The best order of 5 unequal ions in a linear harmonic trap

5 classical particles move on the x axis: 3 of kind A (charge q = 1, trap energy 1.5x²), 1 of kind B (charge q = 1, trap energy 2x²) and 1 of kind C (charge q = 4, trap energy 0.5x²). A pair at distance r adds qq′/r. Find the order in the ground state, and enclose its energy E₀.

Bounds, including the cost of other orders, are rounded outwards (lower ones down, upper ones up), and the closest rival's energy down and its slack up. Percentages come from the printed bounds.

Clusters first. Write each trap energy as kx²/2. The k total 14, so Lagrange's identity bounds the trap energy below by Σ_pairs kk′r²/28, and each pair can be minimized alone.
pair | number | energy | best r | minimum
AA | 3 | (9/28)r² + 1/r | 1.159 | 1.2946
AB | 3 | (3/7)r² + 1/r | 1.053 | 1.4249
AC | 3 | (3/28)r² + 4/r | 2.653 | 2.2618
BC | 1 | (1/7)r² + 4/r | 2.41 | 2.4895
So E₀ ≥ 17.43. The sum of a triple's three such pair energies has the minimum (certified as below) AAA 4.333 (×1), ABA 4.488 (×3), AAC 6.004 (×3), ABC 6.280 (×3). Each pair lies in 3 triples, and dividing the total by 3 gives E₀ ≥ 18.21. The 5 clusters of 4, divided by 3, give 19.01.

In a fixed order each pair energy is convex in x′ − x, so it lies above its tangent at trial positions, a constant force qq′/r². The particles then decouple. With G the net force on one from the others, minimizing kx²/2 − Gx gives E ≥ E_trial − Σ (kx − G)²/(2k) for that whole order. Take AABAC at −1.17, −0.52, 0.08, 0.72, 2.56. For each later particle, a row gives the distance, the pair energy and the force on that particle.
A₁ | 0.65, 1.53846, 2.367 | 1.25, 0.8, 0.64 | 1.89, 0.5291, 0.28 | 3.73, 1.07239, 0.288
A₂ | 0.6, 1.66667, 2.778 | 1.24, 0.80645, 0.65 | 3.08, 1.2987, 0.422
B₃ | 0.64, 1.5625, 2.441 | 2.48, 1.6129, 0.65
A₄ | 1.84, 2.17391, 1.181
particle | G | kx | slack
A₁ | −3.575 | −3.51 | 0.00070
A₂ | −1.483 | −1.56 | 0.00099
B₃ | 0.327 | 0.32 | 6.1×10⁻⁶
A₄ | 2.19 | 2.16 | 0.00015
C₅ | 2.541 | 2.56 | 0.00018
The rows' pair energies sum to 3.93995 + 3.77182 + 3.1754 + 2.17391, and the trap adds 6.52615. The minimum for AABAC is therefore in [19.5852, 19.5873].

trial for AABAC | lower | upper | gap/E₀
equal spacing 0.9 from −1.5, matched to the equilibrium | 0.7 | 23 | 114%
equilibrium rounded to 0.1 | 19.47 | 19.61 | 0.71%
equilibrium rounded to 0.01 | 19.5852 | 19.5873 | 0.011%
equilibrium rounded to 0.001 | 19.586845 | 19.586882 | 0.00019%
Measured from the final upper bound, the cluster bounds leave 11%, 7.0% and 2.9%.

The closest rival, ABAAC, taken at −1.13, −0.46, 0.13, 0.76, 2.58, has the unbalanced forces −0.038, 0.09, −0.073, −0.016, 0.017, so it can't go below its energy less its slack, 19.700 − 0.003 = 19.697. Certifying all 10 orders (up to reflection) at their equilibria, in interval arithmetic, took 0.02 s.
rank | order | spacings | E, at least
1 | AABAC | 0.66, 0.60, 0.64, 1.83 | 19.586876
2 | ABAAC | 0.67, 0.58, 0.63, 1.83 | 19.699
3 | AAABC | 0.65, 0.59, 0.60, 1.87 | 19.819
4 | BAAAC | 0.60, 0.58, 0.63, 1.83 | 20.182
5 | AABCA | 0.64, 0.59, 1.04, 0.89 | 26.71
6 | ABACA | 0.66, 0.57, 1.04, 0.89 | 26.92
7 | ACAAB | 0.88, 1.04, 0.57, 0.58 | 27.49
8 | AAACB | 0.62, 0.57, 0.99, 0.83 | 28.17
9 | AACBA | 0.61, 0.89, 0.88, 0.65 | 28.81
10 | AACAB | 0.61, 0.88, 0.89, 0.56 | 29.48
The first equilibrium's energy is at most 19.586877. So 19.586876 ≤ E₀ ≤ 19.586877, and the ground state is AABAC. Any inequivalent order costs at least 0.11 more, about 0.56% of E₀.